Three proposed lower bounds for three attracting masses, 5, 5 and 9

In the 3D continuum (ħ = 1), three particles with masses 5, 5 and 9 have
H = p₁²/10 + p₂²/10 + p₃²/18 − 1/r₁₂ − 1/r₁₃ − 2/r₂₃.
E is the bottom of the spectrum at zero total momentum, with no exchange symmetry imposed.
Test these claims.
(a) The local energy of exp(−5r₁₂/2 − 45r₁₃/14 − 45r₂₃/7) is −65/7 − (45/28)·cos θ₁ − (45/14)·cos θ₂ − (225/98)·cos θ₃, with θᵢ the angle at i. A triangle's cosines sum to at most 3/2, at 60°, so E ≥ −65/7 − (45/28 + 45/14 + 225/98)/2.
(b) E is concave in the inverse masses and couplings, so they may be replaced by their means, 23/135 and 4/3. Hall and Post's bound then gives E ≥ −(9/8)·(4/3)²/(23/135).
(c) Replace each −g/r by its tangent in r², −3g/(2d) + gr²/(2d³), with g/d³ = 0.6mᵢmⱼ. All six modes then have frequency √11.4, so E ≥ 3√11.4 − 1.5·(15^(1/3) + 27^(1/3) + 108^(1/3)).

Final and intermediate bounds are rounded outwards (lower ones down, upper ones up) unless marked otherwise, with their coefficients rounded in the safe direction. The gap comes from the printed bounds.

1. A trial state. Any state's mean energy bounds E from above. Put r₁₂ = x + y, r₁₃ = x + z, r₂₃ = y + z, with volume r₁₂r₁₃r₂₃ dx dy dz. For the weight exp(−αx − βy − γz), let Π = αβγ. In units of 1/Π³, the overlap (the integral of 1) is 2(α + β + γ)(αβ + αγ + βγ) − 4Π, and the integral of 1/r₁₂ is 2α²β² + (α + β + γ)Π. By parts, ψ = e^(−F) has ⟨p²⟩ = ⟨∇²F⟩/2. Take ψ = exp(−r₁₂ − 3r₁₃/2 − 5r₂₃/2).
ψ² has (α, β, γ) = (5, 7, 8), Π = 280 and overlap 2·20·131 − 4·280 = 4120. 1/r₁₂ gives 2·35² + 5600 = 8050, 1/r₁₃ gives 2·40² + 5600 = 8800 and 1/r₂₃ gives 2·56² + 5600 = 11872.
Then p₁² gives 8050 + (3/2)·8800 = 21250, p₂² gives 8050 + (5/2)·11872 = 37730 and p₃² gives (3/2)·8800 + (5/2)·11872 = 42880. The kinetic energy is 0.1·21250 + 0.1·37730 + (1/18)·42880 = 74522/9 and the net attraction is 8050 + 8800 + 2·11872 = 40594.
Multiplying the exponents by λ gives ⟨H⟩ ≤ 2.0098λ² − 9.8529λ. At λ ≈ 2.451, E ≤ −9.8529²/(4·2.0098) ≤ −12.07.

2. A bound that holds. Each of these momenta is conjugate to its pair's separation, and is squared using p₁ + p₂ + p₃ = 0:
k₁₂ = 2p₁/3 − p₂/3, k₁₂² = 2p₁²/3 + p₂²/3 − 2p₃²/9
k₁₃ = 0.8p₁ − p₃/5, k₁₃² = 0.8p₁² − 0.16p₂² + p₃²/5
k₂₃ = 0.6p₂ − 0.4p₃, k₂₃² = −0.24p₁² + 0.6p₂² + 0.4p₃²
The kinetic energy is at least 0.0894k₁₂² + 0.0928k₁₃² + 0.141k₂₃², term by term:
p₁²: (2/3)·0.0894 + 0.8·0.0928 − 0.24·0.141 = 0.1
p₂²: (1/3)·0.0894 − 0.16·0.0928 + 0.6·0.141 ≤ 0.1
p₃²: −(2/9)·0.0894 + 0.2·0.0928 + 0.4·0.141 ≤ 1/18
As ak² − g/r ≥ −g²/(4a), E ≥ −(1/0.0894 + 1/0.0928 + 4/0.141)/4 ≥ −12.59.

3. The claims.
(a) comes to −12.84 (rounded up). That's true, as E ≥ −12.59, but the argument fails. With unequal weights the equilateral triangle isn't the worst: the cosine terms reach ((45/14)·(225/98)/(45/28) + (45/14)·(45/28)/(225/98) + (225/98)·(45/28)/(45/14))/2 ≈ 3.995, not 3.559.
(b) comes to −11.74 (rounded down), and is false: the trial state lies at least 0.33 below it. Concavity runs the other way: the symmetric system is the mean of the six relabellings of this one, so its energy is at least E.
(c) comes to −5.22 (rounded down), and is false: the trial state lies at least 6.85 below it. −1/r is concave in r², so its tangents lie above it, and the number is an upper bound.

Result: −12.59 ≤ E ≤ −12.07. The gap is 4.3% of the trial state's total binding, 12.07.